Building a superpotential for a power plus a logarithm, one function at a time

In the continuum in three dimensions, H = −∇² + V(r) (ħ = 1, mass ½), with V(r) = r² − ln r. Bound the lowest level E with ℓ = 0 and with ℓ = 1 by factorizing H. Errors are relative to the kinetic energy.

Bounds are rounded outwards (lower ones down, upper ones up). Errors come from the printed numbers, unless stated otherwise.

For ℓ = 0 and any φ(r), let A = d/dr − 1/r + φ. On reduced radial functions H = A†A + L, where L = V + φ′ + 2φ/r − φ², so E ≥ inf L (Barta), as A†A ≥ 0. If the solution of Au = 0 has a finite norm and energy, it gives the upper bound ⟨L⟩. Maximizing inf L is a convex problem. Of 33 candidate terms, each step adds the one that does best and can be rounded and proved in interval arithmetic, with near ties going to the shorter formula. A few of the others, picked by rank, are compared with it, using unrounded and uncertified optima. The tables give each step's bounds, L at a few radii, and the time to round and prove the lower bound. Errors are measured from the middle of the node count's interval.

1. Alone, r leaves an error of 14%. Using r/√(25 + r²) instead would make it 1.3 times as large, and using r/(25 + r²) instead would make it 1.6 times as large. With φ = 0.85r, L = 2.55 + 0.2775r² − ln r ≥ 2.75, tightest at r ≈ 1.3. Here u = r exp(−0.425r²).
2. Adding r/(1 + r²) removes 89% of the error. That gain would be 98% as large with r e^(−r), under 1% with e^(−r) and under 1% with a constant. With φ = 0.963r − 0.356r/(1 + r²), L = 2.889 + 0.072631r² − ln r − 1.068/(1 + r²) + 0.685656r²/(1 + r²) + 0.585264r²/(1 + r²)² ≥ 2.913, tightest at r ≈ 0.83 and 1.9. Here u = r (1 + r²)^(0.178) exp(−0.4815r²).
3. Adding r/√(0.04 + r²) removes 85% of the error. That gain would be 96% as large with r e^(−5r), under 1% with e^(−r) and under 1% with a constant. With φ = 0.99r − 0.166r/(1 + r²) − 0.1375r/√(0.04 + r²), L = 2.97 + 0.0199r² − ln r − 0.4125/√(0.04 + r²) + 0.27225r²/√(0.04 + r²) − 0.01890625r²/(0.04 + r²) − 0.498/(1 + r²) + 0.32868r²/(1 + r²) + 0.1375r²/(0.04 + r²)^(3/2) − 0.04565r²/((1 + r²)√(0.04 + r²)) + 0.304444r²/(1 + r²)² ≥ 2.9303, tightest at r ≈ 0.62 and 1.6.
4. Adding r e^(−r²) removes 80% of the error. That gain would be 64% as large with r/(4 + r²). With φ = 0.999r − 0.2026r/(1 + r²) − 0.13662r/√(0.04 + r²) + 0.0249r e^(−r²), φ′ = 0.999 + 0.2026(1 + r)(r − 1)/(1 + r²)² − 0.6831/(1 + 25r²)^(3/2) + 0.0249(1 − 2r²)e^(−r²) and L ≥ 2.9328, tightest at r ≈ 0.23, 0.68, 1.3 and 2.2.

A validated node count gives 2.93340777 < E < 2.93340778, with a kinetic energy near 1.27.
step | lower | error | upper | error | L(0.2) | L(0.71) | L(1.2) | L(1.8) | L(3) | time
1 | 2.75 | 14% | 2.9403 | 0.54% | 4.17 | 3.03 | 2.77 | 2.86 | 3.95 | 6 ms
2 | 2.913 | 1.6% | 2.93374 | 0.026% | 3.522 | 2.918 | 2.920 | 2.914 | 3.007 | 40 ms
3 | 2.9303 | 0.24% | 2.9334168 | 0.00071% | 2.9328 | 2.9307 | 2.9325 | 2.9316 | 3.0147 | 90 ms
4 | 2.9328 | 0.048% | 2.93340836 | 0.000046% | 2.93453 | 2.93281 | 2.93289 | 2.93311 | 2.9434 | 0.1 s

Refitting without one term multiplies the final unrounded error by 540 (r), 25 (r/(1 + r²)), 32 (r/√(0.04 + r²)) and 5.2 (r e^(−r²)). At step 4 the dual optimum (uncertified), the lowest-energy distribution that these terms can't rule out, puts probabilities 0.0259, 0.2957, 0.5324 and 0.1460 at r ≈ 0.231, 0.683, 1.33 and 2.17. Its ⟨r⟩ ≈ 1.23 and ⟨V⟩ ≈ 1.65 compare with the true 1.23 and 1.66.

For ℓ = 1, L = V + φ′ + 4φ/r − φ².

1. Alone, r leaves an error of 4.9%. Using r/√(25 + r²) instead would make it 1.9 times as large, and using r/(25 + r²) instead would make it 2.7 times as large. With φ = 0.9r, L = 4.5 + 0.19r² − ln r ≥ 4.51, tightest at r ≈ 1.6. Here u = r² exp(−0.45r²).
2. Adding r e^(−r) removes 96% of the error. That gain would be 98% as large with r/(1 + r²). With φ = 0.96r − 0.322r e^(−r), L = 4.8 + 0.0784r² − ln r − 1.61e^(−r) + 0.322r e^(−r) + 0.61824r²e^(−r) − 0.103684r²e^(−2r) ≥ 4.6164, tightest at r ≈ 1.1 and 2.1. Here u = r² exp(−0.48r² − 0.322e^(−r) − 0.322r e^(−r)).
3. Adding r/√(0.25 + r²) removes 61% of the error. That gain would be 60% as large with r e^(−4r²). With φ = r − 0.07r e^(−r) − 0.15338r/√(0.25 + r²), L = 5 − ln r − 0.7669/√(0.25 + r²) + 0.30676r²/√(0.25 + r²) − 0.0235254244r²/(0.25 + r²) + 0.15338r²/(0.25 + r²)^(3/2) − 0.35e^(−r) + 0.07r e^(−r) + 0.14r²e^(−r) − 0.0214732r²e^(−r)/√(0.25 + r²) − 0.0049r²e^(−2r) ≥ 4.6192, tightest at r ≈ 0.81 and 2.0.

A validated node count gives 4.62096465 < E < 4.62096466, with a kinetic energy near 2.26.
step | lower | error | upper | error | L(0.5) | L(1.1) | L(1.6) | L(2.1) | L(3) | time
1 | 4.51 | 4.9% | 4.6236 | 0.12% | 5.24 | 4.63 | 4.52 | 4.60 | 5.11 | 3 ms
2 | 4.6164 | 0.20% | 4.620984 | 0.00086% | 4.7181 | 4.6166 | 4.6184 | 4.6165 | 4.6496 | 30 ms
3 | 4.6192 | 0.078% | 4.6209666 | 0.000086% | 4.6389 | 4.6206 | 4.6201 | 4.6195 | 4.6357 | 60 ms

At step 3 the dual optimum (uncertified), the lowest-energy distribution that these terms can't rule out, puts probabilities 0.2993 and 0.7007 at r ≈ 0.8649 and 1.904. Its ⟨r⟩ ≈ 1.59 and ⟨V⟩ ≈ 2.36 compare with the true 1.59 and 2.36.

These factorizations alone put the excitation energy between 1.6857 and 1.6882.